Weighted clusters for the transverse-field Ising ferromagnet on a partly bond-decorated square-octagon lattice, J = (−1, −0.4), h = 1.2

Spins 1/2 with Pauli matrices X, Y, Z sit on the infinite square-octagon lattice with an extra site on each bond of one kind. Its 2D cell has six sites (A1 to A4, B1, B2), and B2(−1,0) is B2 shifted by (−1,0) cells. Each cell's eight bonds form two symmetry classes:
class 1, J₁ = −1: A1–A2, A1–A3, A2–A4, A3–A4 (original bonds, making squares)
class 2, J₂ = −0.4: A1–B1, A2–B2, A3–B2(−1,0), A4–B1(0,1) (making three-site paths)
H = Σ J ZᵢZⱼ − h Σ Xᵢ counts each bond once, with h = 1.2. Bound the ground-state energy per site, e.

Bounds are rounded outwards (lower ones down, upper ones up). Unless stated otherwise, gaps and percentages come from the printed numbers.

Let z₁, z₂ be the means of ⟨ZZ⟩ over each class and x(A), x(B) those of ⟨X⟩ over each letter's sites. Then e = −(2/3)z₁ − (4/15)z₂ − 0.8 x(A) − 0.4 x(B). A site's X term anticommutes with its half of its bonds, of norm 1.2 at an A site and 0.4 at a B site. Their squares add, so e ≥ −(2/3)√(1.2² + 1.2²) − (1/3)√(1.2² + 0.4²) ≥ −1.5531.

Any state bounds e from above. These repeat a unit along the given cell vectors, perhaps with commuting or disjoint gates on top, so that interval arithmetic can evaluate them on the infinite lattice.
optimized unit | repeated by | e ≤
six unentangled spins | (1,0) (0,1) | −1.3629
six spins with 8 commuting gates exp(−iθSᶻSᶻ), one a bond, in local axes | (1,0) (0,1) | −1.3789
one 12-site cluster | (1,0) (0,2) | −1.3862
one 12-site cluster joined by two 4-site gates | (1,0) (0,2) | −1.3930

For Anderson's cluster bound, spread one cell's total couplings, −4 for z₁, −1.6 for z₂, −4.8 for x(A) and −2.4 for x(B), over the matching terms in a cluster, to make an operator W. Averaged over its symmetry copies, ⟨W⟩ = 6e in the ground state, so e ≥ λ/6 for its lowest eigenvalue λ. The weights can be tuned, and other terms added with weights that cancel over equivalent places, since neither changes that average. These are five of 36 clusters tried with tuned weights, each the best trade-off of bound and simplicity in its size range, except III, picked as a weaker contrast:
I, A1 with its three neighbours and two further sites: A1, B1, A2, A3, A4, A4(0,−1)
II, a class-1 bond with its four neighbours and two further sites: A1, A2, A3, A4, B1, B2, A3(1,0), A4(0,−1)
III, a class-1 square with its four neighbours: A1, A2, A4, A3, B1, B2, B1(0,1), B2(−1,0)
IV, A1 with its three neighbours and six further sites: A1, B1, A2, A3, A4, A4(0,−1), B1(0,1), A1(0,1), B2, B2(−1,0)
V, a class-1 square with its four neighbours and four further sites: A1, A2, A4, A3, B1, B2, B1(0,1), B2(−1,0), A1(0,1), A2(−1,0), A3(1,0), A4(0,−1)

The table has certified lower bounds on e, with the number of free weights in brackets. The gap is from a row's best bound to the best trial state's energy, relative to that energy's magnitude, 1.3930.
cluster | sites | bonds by class | equal weights | tuned weights | added pair terms | added three-site terms | gap | seconds
I | 6 | 4+2 | −1.4500 | −1.4077 (5) | −1.4050 (12) | −1.4049 (26) | 0.85% | 0.2
II | 8 | 4+4 | −1.4917 | −1.4035 (5) | −1.4015 (17) | −1.4015 (67) | 0.61% | 0.6
III | 8 | 4+4 | −1.4098 | none free | none free | none free | 1.2% | <0.1
IV | 10 | 4+6 | −1.4973 | −1.4009 (5) | −1.4001 (21) | −1.4001 (85) | 0.51% | 2
V | 12 | 4+8 | −1.5646 | −1.3994 (2) | −1.3990 (4) | not run | 0.43% | 2
On V, tuned weights close 96% of the gap from −1.5646 and added pair terms 0.23%. The 6 sites of I beat the 8 of III by 0.0049.

Number the sites of II from 1 to 8. Each row's terms share its weight evenly.
for | terms | equal weight | mean in a ground state of that W | tuned weight
z₁ | 1–2 | −1 | 0.789 | −1.62
z₁ | 1–3, 2–4 | −2 | 0.785 | −1.98
z₁ | 3–4 | −1 | 0.781 | −0.4
z₂ | 1–5, 2–6 | −0.8 | 0.282 | −1.1
z₂ | 5–8, 6–7 | −0.8 | 0.212 | −0.5
x(A) | 1, 2 | −1.6 | 0.493 | −3.48
x(A) | 3, 4 | −1.6 | 0.508 | −1.29
x(A) | 7, 8 | −1.6 | 0.975 | −0.03
x(B) | 5, 6 | −2.4 | 0.939 | −2.4
Equal weights let x(A) be 0.493 on site 1 but 0.975 on the equivalent site 7. Tuning gives these two terms the weights −1.7 and −0.015, and both means become 0.699 in a mixture of the tuned W's lowest states. With these rounded weights, interval Cholesky factorization proves W ≥ −8.4210, so e ≥ −1.4035.

That optimum still tells apart operators that the lattice makes equivalent. Added terms equalize the sets (a), (b) and (c) in turn, each the best of up to four tried, using three of the twelve further free weights.
set | added terms | mean just before its turn | weight
(a) | Z₁Z₇, Z₂Z₈ | 0.348 | −0.42
(a) | Z₃Z₈, Z₄Z₇ | 0.382 | 0.42
(b) | Y₁Y₅, Y₂Y₆ | −0.101 | 0.21
(b) | Y₆Y₇, Y₅Y₈ | −0.137 | −0.21
(c) | Y₁Y₇, Y₂Y₈ | −0.035 | −0.11
(c) | Y₃Y₈, Y₄Y₇ | 0.004 | 0.11
The nine earlier weights are now −2.06, −1.97, 0.03, −0.91, −0.69, −4.27, −0.44, −0.09, −2.4. With this rounding, W ≥ −8.4104, so e ≥ −1.4018, a gain of 0.0017. With unrounded weights, the three steps bring 37%, 33% and 30% of the gain. The table's −1.4015 comes from a separate certificate, with all 17 free weights tuned to seven decimals.

The best lower bound is the table's entry for V with added pair terms, whose certificate isn't printed. So −1.3990 ≤ e ≤ −1.3930, which is 0.0301 to 0.0361 below the unentangled state's −1.3629. Quantum Monte Carlo on 864 sites at temperature 1/10 gives an uncertified −1.3945 ± 0.0003.
uncertified mean | optimum of cluster V | best trial state | difference × coefficient in e
z₁ | 0.5895 | 0.5678 | 0.0145
z₂ | 0.2877 | 0.2167 | 0.0189
x(A) | 0.6976 | 0.7210 | −0.0187
x(B) | 0.9279 | 0.9500 | −0.0088
The last column adds up to 0.0059, which differs from cluster V's gap of 0.0060 owing to rounding.

Retuning cluster IV, without added terms, at other values of h gives these bounds, beside its uncertified means:
h | e ≥ | z₁ | z₂ | x(A) | x(B)
0.45 | −1.0018 | 0.96 | 0.85 | 0.20 | 0.50
0.7 | −1.0946 | 0.90 | 0.69 | 0.32 | 0.69
0.95 | −1.2264 | 0.77 | 0.49 | 0.51 | 0.83
1.45 | −1.6065 | 0.46 | 0.20 | 0.81 | 0.96
1.7 | −1.8283 | 0.37 | 0.15 | 0.87 | 0.98
2.2 | −2.2947 | 0.26 | 0.10 | 0.93 | 0.99
Used as a trial state at another h, the original ground state has energy e + (−(2/3)x(A) − (1/3)x(B))(h − 1.2), which can't be below that row's bound. Since e ≤ −1.3930, h = 1.45 gives (2/3)x(A) + (1/3)x(B) ≤ (−1.6065 + 1.3930)/(−0.25) ≤ 0.854 and h = 0.95 gives (2/3)x(A) + (1/3)x(B) ≥ (−1.2264 + 1.3930)/0.25 ≥ 0.666.